The Ising ferromagnet in a field on a two-dimensional net with coordination 2 and 4, from its Lee–Yang zeros

The infinite net has sites A, B, C and D in each cell (r₁,r₂). The bonds are A–B, A–C(−1,0), B–C, B–D, B–D(0,−1), C–D, C–D(0,−1) and their translates, where a bare letter means cell 0. Relative to all spins up, each bond of unlike spins has weight u = e^(−2βJ) = 1/2, and each down spin z = e^(−2βh) = 1/2. Bound p = lim (ln Z)/N per site.

Bounds, including that on the zeros' angle, are rounded outwards (lower ones down, upper ones up). Gaps come from the printed numbers.

By Lee and Yang all zeros lie at z = e^(iθ), so p is the mean of g(x) = ½ ln(1/4 + (1/2)x) over x = 2 − 2cos θ in [0, 4], and g's derivatives alternate in sign. The cluster expansion p = Σ bₖzᵏ gives cₖ = ⟨cos kθ⟩ = −k bₖ, and then ⟨x⟩ = 2 − 2c₁, ⟨x²⟩ = 6 − 8c₁ + 2c₂, and so on.

A cell has one site of coordination 2 and three sites of coordination 4, seven bonds, two triangles and one four-ring. Expanding the density of down spins on Weitz's tree of self-avoiding walks gives, per cell of four sites:
4b₁ = u² + 3u⁴, so c₁ = −7/64
4b₂ = (3/2)u⁴ + 3u⁶ − (13/2)u⁸, so c₂ = −59/1024
4b₃ = (22/3)u⁶ − 8u⁸ − 19u¹⁰ + 21u¹², so c₃ ≈ −0.05243
4b₄ = 6u⁶ + (23/4)u⁸ − 63u¹⁰ + (51/2)u¹² + 105u¹⁴ − (321/4)u¹⁶, so c₄ ≈ −0.06610
4b₅ = 4u⁶ + 15u⁸ − (319/5)u¹⁰ − 136u¹² + 458u¹⁴ − 43u¹⁶ − 570u¹⁸ + (1683/5)u²⁰, so c₅ ≈ −0.06379
4b₆ = u⁶ + 28u⁸ − 57u¹⁰ − 299u¹² + 413u¹⁴ + 1626u¹⁶ − 3051u¹⁸ − (517/2)u²⁰ + 3095u²² − (8989/6)u²⁴, so c₆ ≈ −0.05268
The next cₖ are about −0.0529, −0.0441, −0.0312, −0.0237, −0.0200, −0.0122.

For k = 0, 1, …, the moments mₖ = ⟨xᵏ⟩ begin 1, 71/32, 3461/512, 185915/8192, then about 79.7301, 287.634. The means of (4 − x)xᵏ begin 57/32, 1083/512, 35589/8192, 1448175/131072, then about 31.2868. These means, and the rules and series below, use the unrounded cₖ.

A Gauss, Radau or Lobatto rule replaces the spectrum by a few weighted nodes with the same moments up to order K, fixing none, one or both ends of x's range as nodes. The others are the roots of a polynomial that is orthogonal under the weight which vanishes at those ends. The rule integrates a Hermite interpolant of g, whose remainder has one sign, so rules with a node at 0 give lower bounds and the others upper bounds.
K = 1: Lobatto gives (57/128) g(0) + (71/128) g(4) ≈ −0.309 + 0.225, so p ≥ −0.084.
   Gauss gives g(71/32), so p ≤ 0.154.
K = 2: Radau gives 0.27174 g(0) + 0.7283 g(3.047) ≈ −0.1884 + 0.2086, so p ≥ 0.020.
   Radau gives (19/30) g(19/16) + (11/30) g(4) ≈ −0.054 + 0.149, so p ≤ 0.095.
K = 3: Lobatto gives 0.1878 g(0) + 0.5292 g(2.054) + 0.2830 g(4) ≈ −0.1302 + 0.0647 + 0.1147, so p ≥ 0.049.
   Gauss, from the roots of 13376x² − 56044x + 33929, gives 0.4545 g(0.7340) + 0.5455 g(3.456) ≈ −0.1097 + 0.1860, so p ≤ 0.077.
K = 4: Radau, from the roots of 8685824x² − 43789120x + 44566535, gives 0.1374 g(0) + 0.4112 g(1.415) + 0.4514 g(3.627) ≈ −0.095 − 0.009 + 0.163, so p ≥ 0.059.
   Radau, from the roots of 676096x² − 2172992x + 931471, gives 0.3527 g(0.5094) + 0.42477 g(2.7046) + 0.22257 g(4) ≈ −0.1206 + 0.1001 + 0.0902, so p ≤ 0.070.

Gaps are relative to the last row's midpoint, p ≈ 0.0657, and some odd K are skipped.
K | p ≥ | p ≤ | gap/p
5 | 0.0631 | 0.0674 | 6.5%
6 | 0.0646 | 0.0665 | 2.9%
7 | 0.06526 | 0.06602 | 1.2%
8 | 0.06552 | 0.06586 | 0.52%
10 | 0.065693 | 0.065757 | 0.097%
12 | 0.065725 | 0.065739 | 0.021%
These rules and 12 exact moments took 2 s. Up to K = 1 the lower rules don't beat the trivial p ≥ 0. The cluster expansion begins 7/128 + 59/8192 + 859/393216 + 17327/16777216 ≈ 0.06511. Over a range of z, until the bounds grow wide, K = 8 gives:
z | p ≥ | p ≤
1/10 | 0.011244 | 0.011245
1/4 | 0.029496 | 0.029498
1/2 | 0.06552 | 0.06586
3/4 | 0.110 | 0.121

The magnetization is M = ⟨(3/4)/(1/4 + (1/2)x)⟩. That function's derivatives have the opposite signs, so the K = 12 rules swap sides and give 0.83333 ≤ M ≤ 0.83366. The lowest node of the upper rule for p, x = 0.136, proves that zeros come within 0.371 radians of z = 1.